Bose–Hubbard model on the two-leg ladder at filling 2/3

Each site of the infinite two-leg ladder holds any number of bosons, n = b†b. A site has 2 leg bonds and 1 rung bond.
H = −Σ_leg K_ij − ½ Σ_rung K_ij + Σ u_i, with K_ij = b_i†b_j + h.c. and u = 2n(n − 1).
Bound e, the lowest energy per site at mean density ⟨n⟩ = 2/3.

Bounds and percentage ranges are rounded outwards (lower ends down, upper ends up). Gaps and other percentages come from the printed numbers.

Anderson's bound writes H as a sum of overlapping cluster Hamiltonians h, each at least its lowest level. A chemical potential handles the density: replacing u by v = u + 0.9n shifts e by 0.6. Each h conserves N = Σ n, so small N can be diagonalized (levels at or near the minimum are rounded down, to certified floors). For the tail of large N, h is bounded by a sum of one-site floors, since ±K_ij ≤ n_i + n_j.
A leg bond has h = −K₁₂ + 0.4(v₁ + v₂). On |1, 1⟩, |2, 0⟩ (symmetrized) it is [0.72, −2; −2, 2.32]. For N = 0…2 the lowest levels are 0, −0.6401, −0.634. For whole n the floor is 0.8n² − 1.44n ≥ n − 1.68 on each end, so h ≥ N − 3.36, which is at least −0.36 from N = 3 on.
A rung bond has 1/2 times the h of a leg bond.
So e ≥ −0.6 − 0.6401 + 1/2 × (−0.3201) ≥ −1.401.

For the star of bonds around a site, let h be 0.57u + 0.46n at the centre, plus the mean of 0.35u + 0.46n − K over its 2 leg neighbours, plus 0.08u + 0.12n − 0.25K for its rung neighbour. For N = 0…6 the lowest levels are 0, −0.422, −0.579, −0.5805, −0.435, −0.127, 0.338. For whole n the floor is 1.14n² − 1.93n ≥ 0.6n − 1.39 on the centre, 0.35n² − 0.62n ≥ 0.6n − 1.04 on each of 2 tips and 0.16n² − 0.29n ≥ 0.6n − 1.23 on one tip, so h ≥ 0.6N − 4.7, which is at least −0.5 from N = 7 on. The stars add up to H with u replaced by u + 1.04n, so e ≥ −52/75 − 0.5805 ≥ −1.274.

Trial states bound e from above. The best Gutzwiller product of one-site states that was found has probabilities P(0), P(1), … ≈ 0.419, 0.500, 0.078, 0.003, <0.001, … with |⟨b⟩| = 0.77. From its unrounded amplitudes, on-site energy 0.3553 and hopping −1.4675 give e ≤ −1.112. Products of clusters of 2 sites, holding 1/2 of the leg bonds, give −1.133. Matrix-product states of bond dimension 2, 4, 8 and 12 give −1.154, −1.180, −1.184 and −1.184.

In the table, a cluster's bonds first have equal weights within a class, each with its share of its ends. Then each u, n and bond gets its own weight. The chemical potential is optimized for every entry. Sectors up to the listed N are certified one by one, on symmetric states, which hold the lowest level by Perron–Frobenius. A double star is a bond and every bond that touches it. 'With all neighbours' adds every adjacent site, and all bonds among them. A ball of radius 2 has the sites within two steps of one, and their bonds. Gaps from the reweighted bounds to −1.184 are relative to T = 1.48, the size of the hopping energy in the matrix-product state.
clusters | sites | N ≤ | states in the largest sector | e ≥ (equal) | e ≥ (reweighted) | gap | seconds
bonds | 2, 2 | 24 | 13 | −1.398 | −1.398 | 14% | 0.2
stars | 4 | 7 | 70 | −1.276 | −1.274 | 6.1% | 0.1
4-rings | 4 | 7 | 30 | −1.304 | −1.304 | 8.1% | 0.04
double stars | 6, 6 | 11 | 2184 | −1.256 | −1.241 | 3.9% | 2
two 4-rings on one bond | 6 | 9 | 518 | −1.255 | −1.248 | 4.3% | 0.2
bonds with all neighbours | 6, 6 | 11 | 2184 | −1.255 | −1.241 | 3.9% | 2
balls of radius 2 | 8 | 14 | 58410 | −1.225 | −1.217 | 2.2% | 19
4-rings with all neighbours | 8 | 14 | 29160 | −1.225 | −1.217 | 2.2% | 5

Once averaged over the lattice's symmetries, a state has the same ⟨n⟩, ⟨u⟩ and ⟨K⟩ throughout each class, and reweighting exploits that. The optimum of the equally weighted 4-rings with all neighbours has these uncertified averages:
part | averages | its best share of the class's u or K
α: 4 sites of degree 3 | ⟨n⟩ = 0.67, ⟨u⟩ = 0.288 | 0.83
β: 4 sites of degree 2 | ⟨n⟩ = 0.66, ⟨u⟩ = 0.262 | 0.17
2 leg bonds α–α | ⟨K⟩ = 1.20 | 0.48
2 rung bonds α–α | ⟨K⟩ = 1.12 | 1.00
4 leg bonds α–β | ⟨K⟩ = 1.23 | 0.52
2 rung bonds β–β | ⟨K⟩ = 1.15 | <0.01
After reweighting, ⟨u⟩ = 0.285 on sites, ⟨K⟩ = 1.22 on leg bonds and ⟨K⟩ = 1.14 to 1.15 on rung bonds. Leaving the weights of n, of u or of the bonds unoptimized gives −1.219, −1.223 or −1.225. With all weights free, also making equivalent sites agree on every P(n) up to n = 4 adds nothing visible. At the reweighted optimum (−1.217) the 8-site cluster has N = 5 and 6 with weights 0.67 and 0.33, and P(n) ≈ 0.403, 0.529, 0.066, 0.002, <0.001, … on a site of degree 3, against 0.406, 0.523, 0.069, 0.002, <0.001, … in the matrix-product state. Thus −1.217 ≤ e ≤ −1.184, and the Gutzwiller bound is too high by 4.8% to 7.1% of T.

With the hopping scaled by s, using reweighted bonds with all neighbours:
s | e ≥ | Gutzwiller e ≤ | its largest |⟨b⟩|
1/4 | −0.225 | −0.174 | 0.59
1/2 | −0.525 | −0.432 | 0.69
3/4 | −0.871 | −0.755 | 0.74
5/4 | −1.625 | −1.486 | 0.78
3/2 | −2.017 | −1.871 | 0.79
2 | −2.817 | −2.659 | 0.80
As e is concave in s, the true hopping energy at s = 1 is at least (−2.817 + 1.184)/1 = −1.633 and at most (−1.184 + 0.525)/0.5 = −1.318.